Closed-form bounds for a C₁₈H₁₄ hydrocarbon with three hexagons in the Hubbard model

The molecule is C₁₈H₁₄, with the SMILES C=Cc1c2ccccc2c(C=C)c2ccccc12. Its 18 carbons, numbered in that order, have one π orbital each, and the 20 bonds are 1–2–…–12, 13–14–15–16–17–18, 3–18, 4–9, 10–13 and 13–18. The Hamiltonian is H = −t Σ hᵢⱼ + U Σ nᵢ↑nᵢ↓, where hᵢⱼ = Σσ (c†ᵢσ cⱼσ + h.c.) hops along a bond. Here t = 1 and U = 2, so energies are in units of t.

We bracket E₀, the lowest energy of this finite lattice model with 18 π electrons, from the bond graph and its spectrum. Working figures are rounded, while bounds come from interval arithmetic.

Bounds are rounded outwards (lower ones down, upper ones up), and working figures to the nearest. Gaps and percentages come from the printed bounds, and a percentage after “at least” is rounded down.

The graph is bipartite, with the nine atoms 1, 3, 5, 7, 9, 11, 13, 15 and 17 on one sublattice and nine on the other, so by Lieb's theorem the ground state has spin 0. Its adjacency matrix A has no zero eigenvalues, and the eigenvalues are ±x, where y = x² solves y⁹ − 20y⁸ + 162y⁷ − 696y⁶ + 1741y⁵ − 2616y⁴ + 2340y³ − 1172y² + 276y − 16 = 0. So x = 2.5166, 2, 1.7817, 1.5524, 1 (four times) and 0.2873. Dropping the repulsion gives E₀ ≥ −2Σx ≥ −24.276.

At half filling the repulsion equals Σ(nᵢ − 1)². Give each atom all of its repulsion and half of each hop. Its d neighbours act as one orbital with hopping √d/2, so that star's lowest energy is 0.5 − √(0.25 + d). With two of degree 1, 10 of degree 2 and six of degree 3, E₀ ≥ −2×0.6181 − 10×1.0000 − 6×1.3028 = −19.0530.

Langer and Mattis's bound splits H − 9 by spin, into two copies of Tσ + 0.5Σsᵢ(nᵢσ − ½), where Tσ is one spin's hopping and sᵢ = 2nᵢ,−σ − 1 = ±1 is conserved. With s the diagonal matrix of those signs, each is at least −½tr√(A² + 0.25 − 0.5(As + sA)). Changing sign on one sublattice reverses only the last term, so by concavity it can be dropped:
E₀ ≥ 9 − tr√(A² + 0.25) ≈ 9 − 2(2.5658 + 2.0616 + 1.8505 + 1.6309 + 4×1.1180 + 0.5767) = −17.3150, and the certified bound is E₀ ≥ −17.316.

Counting closed walks avoids the eigenvalues. From tr A² = 40, Jensen's inequality gives E₀ ≥ 9 − 18√(20/9 + 0.25) ≥ −19.302. The graph has 20 bonds, 28 two-bond paths, 42 three-bond paths, six three-armed stars and three 6-cycles, so tr A⁴ = 2×20 + 4×28 = 152 and tr A⁶ = 2×20 + 12×28 + 6×42 + 12×6 + 12×3 = 736. The Gauss rule with these moments of y = x² has nodes at the roots of 71y² − 448y + 396, 1.063 and 5.247, with weights 13.013 and 4.987. It can only overestimate √(y + 0.25), whose fourth derivative is negative, so E₀ ≥ −17.604, which recovers 85% of the 1.986 that Jensen lost.

For upper bounds, let the two spins fill the negative levels of −A with opposite staggered potentials ±Δ. At Δ = 0.2, with ω = √(x² + Δ²), each eigenvalue ±x contributes −x²/ω to the hopping energy and Δ/ω to the total staggered moment.

x | eigenvalues | ω | x²/ω | Δ/ω
2.5166 | 2 | 2.5245 | 2.5087 | 0.0792
2.0000 | 2 | 2.0100 | 1.9900 | 0.0995
1.7817 | 2 | 1.7929 | 1.7706 | 0.1116
1.5524 | 2 | 1.5652 | 1.5397 | 0.1278
1.0000 | 8 | 1.0198 | 0.9806 | 0.1961
0.2873 | 2 | 0.3501 | 0.2358 | 0.5713

The hopping energy is −23.9344, and the moment per atom is m = 0.19709. Each atom's double occupancy is (1 − mᵢ²)/4, and uneven moments only lower the total, so this spin-density wave's repulsion is at most 9(1 − m²) ≈ 8.6504, and E₀ ≤ −15.283. A self-consistent unrestricted determinant reaches −15.323, with |n↑ − n↓| = 0.48 (1, 12), 0.28 (2, 11), 0.27 (3, 10), 0.18 (5, 8, 14, 17), 0.16 (6, 7, 15, 16) and 0.13 (4, 9, 13, 18) on the atoms in brackets.

The free determinant Φ can also be mixed with Σ(nᵢ↑ − ½)(nᵢ↓ − ½)Φ. Φ's bond orders pᵢⱼ = (sign A)ᵢⱼ are 0.875 (1–2), 0.459 (2–3), 0.533 (3–4), 0.558 (4–5), 0.506 (4–9), 0.724 (5–6) and 0.598 (6–7) up to symmetry. Before rounding, they have Σp⁴ = 3.538 over all pairs and Σp³ = 5.042 over bonds. By Wick's theorem the new state has norm² v = (18 + 2×3.538)/16 = 1.567, and lies (24.276 + 2×5.042)/(4v) = 5.482 above Φ. This two-state mixture has about −15.276 + 2.741 − √(2.741² + 4v), and gives E₀ ≤ −16.247.

With the two-state mixture, −17.316 ≤ E₀ ≤ −16.247, a gap of 6.6% of that state's binding energy from separate atoms. A matrix-product state of bond dimension 200 reaches −16.538, so at least 27% of that gap is on the upper side. Redoing the closed-form constructions at other U, with Δ retuned (to 0, the free determinant, for U ≤ 1), gives:

U | E₀ ≥ | ≤ spin-density wave | ≤ two-state mixture | gap to the best of these
0.5 | −22.174 | −22.025 | −22.096 | 0.35%
1 | −20.341 | −19.775 | −20.048 | 1.5%
4 | −13.063 | −9.186 | −9.244 | 41%
8 | −8.437 | −4.883 | 4.081 | 73%
16 | −4.741 | −2.484 | 30.248 | 91%